Which of these steps are valid? Checking proposed lower bounds for the ⁴S° energy of Ti¹⁷⁺

In Ti¹⁷⁺, N = 5 electrons move around a fixed nucleus of charge Z = 22. In atomic units their nonrelativistic Hamiltonian is H = Σ h_i + Σ 1/r_ij, with h = −½∇² − Z/r and the second sum over the 10 pairs. We bound E, the lowest energy with total spin S = 3/2, orbital angular momentum L = 0 and odd parity, in the continuum and not just in a basis set. H conserves those and the z components of S and L, so we fix them all. States and levels of H always mean those of this sector. Working is shown rounded, but the final bounds have been verified in interval arithmetic from the exact integrals. Bounds on E are rounded outwards, and other bounds may be too. Some working uses unrounded values, so its last digits may not match, and a number printed as zero may only be small.

Shells and pairs
The levels of h are −Z²/2n², which is −242 for the K shell (1s) and −60.5 for the L shell (2s and 2p). Call everything orthogonal to them external, or X. There h ≥ −Z²/18 = −26.9. The lowest occupation of the shells is K²L³, with a one-electron energy of −(11/8)Z² = −665.5. Its only ⁴S° term comes from the configuration 1s² 2p³. Call it Φ. Here are the hydrogenic pair states, with the mean number of pairs that Φ has in each.
pair | number | ⟨r₁₂⟩ | ⟨1/r₁₂⟩
1s² ¹S | 1 | 0.09943 | 13.75
1s2s ¹S | 0 | 0.2805 | 5.100
1s2s ³S | 0 | 0.2846 | 4.134
1s2p ¹P° | 3/2 | 0.2322 | 5.717
1s2p ³P° | 9/2 | 0.2446 | 4.966
2s² ¹S | 0 | 0.3848 | 3.309
2s2p ¹P° | 0 | 0.3058 | 4.211
2s2p ³P° | 0 | 0.4048 | 2.922
2p² ¹S | 0 | 0.3105 | 4.770
2p² ³P | 3 | 0.3281 | 3.609
2p² ¹D | 0 | 0.3211 | 4.073
The pairs 2s² ¹S and 2p² ¹S have the same symmetry. The element between them is 0.08580 for r₁₂.

The upper bound
Summed over the pairs, the repulsion is 13.75 + (3/2)·5.717 + (9/2)·4.966 + 3·3.609 = 55.5, so the hydrogenic state has the energy −610.0. With Z − q in place of Z in its orbitals, it has −(11/8)(Z² − q²) + 2.523(Z − q). That is least at q = 0.917, and gives E ≤ −611.1. Hydrogenic orbitals with the separate charges 21.6 for 1s and 19.7 for 2p give E ≤ −612.1.

A valid lower bound to start from
Bazley's inequality says that 1/r₁₂ ≥ Π(Π r₁₂ Π)⁻¹Π for any projector Π on pair states. For each pair we may choose Π according to where the other electrons are, since that commutes with everything that acts on the pair. Take Π to project on the KK, KL or LL pair states, whichever makes the number of K electrons 2. The resulting Hamiltonian conserves the occupation of the shells. With two K electrons, each pair within the K and L shells keeps a repulsion of 1/⟨r₁₂⟩. The exception is 2s² ¹S with 2p² ¹S, whose 2 × 2 matrix has to be inverted. That gives them 2.770 and 3.432, with −0.7652 between them. All other pairs keep nothing.

Φ keeps a repulsion of 10.06 + (3/2)·4.307 + (9/2)·4.088 + 3·3.048 = 44.1, which gives an energy of −621.4. Each other occupation that occurs in the sector has a floor under its energy.
occupation | one-electron energy ≥ | lowest term | repulsion kept | floor
K²L²X | −631.9 | 1s² 2s 2p ³P° | 27.9 | −604.0
K²LX² | −598.3 | 1s² 2s ²S | 17.1 | −581.2
Of the remaining occupations that symmetry doesn't rule out, K²X³ has the lowest floor, −554.6.
So −621.5 ≤ E ≤ −612.1. Here, as exercises, are some proposals for other steps that a proof might take. We set them knowing the answers, and any of them may be wrong on purpose. An operator inequality has to hold in every state, so one test function can refute it, but only an argument can confirm it.

Proposal 1
Bound the repulsion from above by the kinetic energy, so as to control a term of the wrong sign. For singlet pairs such as 1s² ¹S, use 1/r₁₂ ≤ 0.036(−½∇₁² − ½∇₂²) + 7.6.
Check: In that state the two sides are 13.8 and 25.0. The pair's kinetic energy is that of its centre of mass, which can be as small as we like, plus −∇² in the relative position. A singlet's relative motion has even angular momentum, at least l = 0. So we need the lowest such level of the hydrogenic operator −0.036∇² − 1/r, which is −1/(4·0.036) = −6.94, to be at least −7.6. The step is valid.

Proposal 2
Suppose that an outer electron feels the screening potential 2/(r + 0.068). Make its levels exactly solvable, with 2/(r + 0.068) ≥ 1.2/r − 0.029/r².
Check: Multiplied by r²(r + 0.068), this says that 0.800r² − 0.0526r + 0.00197 ≥ 0. That needs 0.0526 to be at most 2√(0.800·0.00197) = 0.0794. So the step is valid. The last term lowers (l + ½)² by 0.058, to 2.19 for l = 1. So the 2p level is at least −(22 − 1.2)²/2(0.5 + √2.19)², or −55.2.

Proposal 3
Carry our bound over to the same term of Ar¹³⁺ by scaling, which gives −621.5·(18/22)² = −416.1.
Check: With lengths in units of 1/Z, H/Z² is a fixed one-electron operator plus 1/Z times the repulsion. So E/Z² can only fall as Z rises, and a lower bound on it carries over to smaller charges only. A trial state for Ar¹³⁺, with the charges 17.6 for 1s and 15.7 for 2p, has the energy −402.2. So the step is valid, and leaves a window of 13.8.

Proposal 4
Let each K electron screen the others like a point charge of 0.8. That is, for a pair with exactly one electron in the 1s orbital, take the mean of 1/r₁₂ to be at least 0.8 times the other electron's mean of 1/r.
Check: An L electron has ⟨1/r⟩ = Z/4. So the KL pairs of Φ would need a repulsion of at least 26.4, and have (3/2)·5.717 + (9/2)·4.966 = 30.9. So it holds in Φ. But it is false as an inequality, since an electron close to the nucleus has any large 1/r, while the potential of the 1s cloud never exceeds 22.

Proposal 5
Keep part of the repulsion in all the other pair states too. With ψ = 1s2p ¹P°, V = 1/r₁₂ and Q = 1 − |ψ⟩⟨ψ|, use V ≥ 3.74|ψ⟩⟨ψ| + 0.2QVQ.
Check: Bazley's loss Δ = 5.717 − 1/0.2322 = 1.41 is a Schur complement: it is what the coupling QVψ costs when all of QVQ is there to resist it. With only 0.8 of QVQ left, the cost is Δ/0.8 = 1.76, and it is reached by f = [1 + c(r₁₂ − ⟨r₁₂⟩)]ψ with c = 1/(0.8⟨r₁₂⟩) = 5.38. So ψ can keep up to 3.954, and the step is valid.

Proposal 6
Let the pair state ψ = 2p² ³P keep more, at the price of an attraction in every other pair state: 1/r₁₂ ≥ 3.45|ψ⟩⟨ψ| − κ(1 − |ψ⟩⟨ψ|), with κ = 6.
Check: This gives up 3.609 − 3.45 = 0.159 in ψ. Test it on f = [1 + c(r₁₂ − ⟨r₁₂⟩)]ψ, which keeps the electrons further apart and has ⟨ψ|f⟩ = 1. With u = ⟨r₁₂⟩⟨1/r₁₂⟩ − 1 = 0.184, its repulsion is ⟨1/r₁₂⟩ − 2cu + c²u⟨r₁₂⟩, and its weight outside ψ is c² times the variance of r₁₂, which is 0.0163. At the worst c, 1.16, we find that ψ must give up at least 0.184²/(0.184·0.328 + 6·0.0163) = 0.215. So the step is false. For a sufficient condition, the Schur complement shows that it is enough to give up 1/(1/Δ + κ/σ²), where Δ = ⟨1/r₁₂⟩ − 1/⟨r₁₂⟩ = 0.562 and σ² = 3.11 is the variance of 1/r₁₂. That comes to 0.269, so the step becomes valid with 3.33 in place of 3.45.

Proposal 7
The same floors, taken over all terms, show that the ground-state energy of Ti¹⁸⁺ is at least −578.3. One more electron has h ≥ −242, and its repulsion is positive, so E ≥ −820.3.
Check: For each position of the last electron, the state is antisymmetric in the other four, so their bound applies. So the step is valid. But it forgets the Pauli principle between the last electron and the others, and puts it in the full K shell, which costs (3/8)Z² = 181.5.

Proposal 8
Replace the repulsion by a simpler function, with 1/r₁₂ ≥ 5.9 − 22r₁₂².
Check: The function 1/r + 22r² is least where r³ = 1/(2·22), or r = 0.283, and there it is 3/2r = 5.30. That has to be at least 5.9, so the step is false. Summed over the pairs of Φ, the right side has the mean 10·5.9 − 22·0.800 = 41.4, against the 44.1 that Bazley's inequality keeps.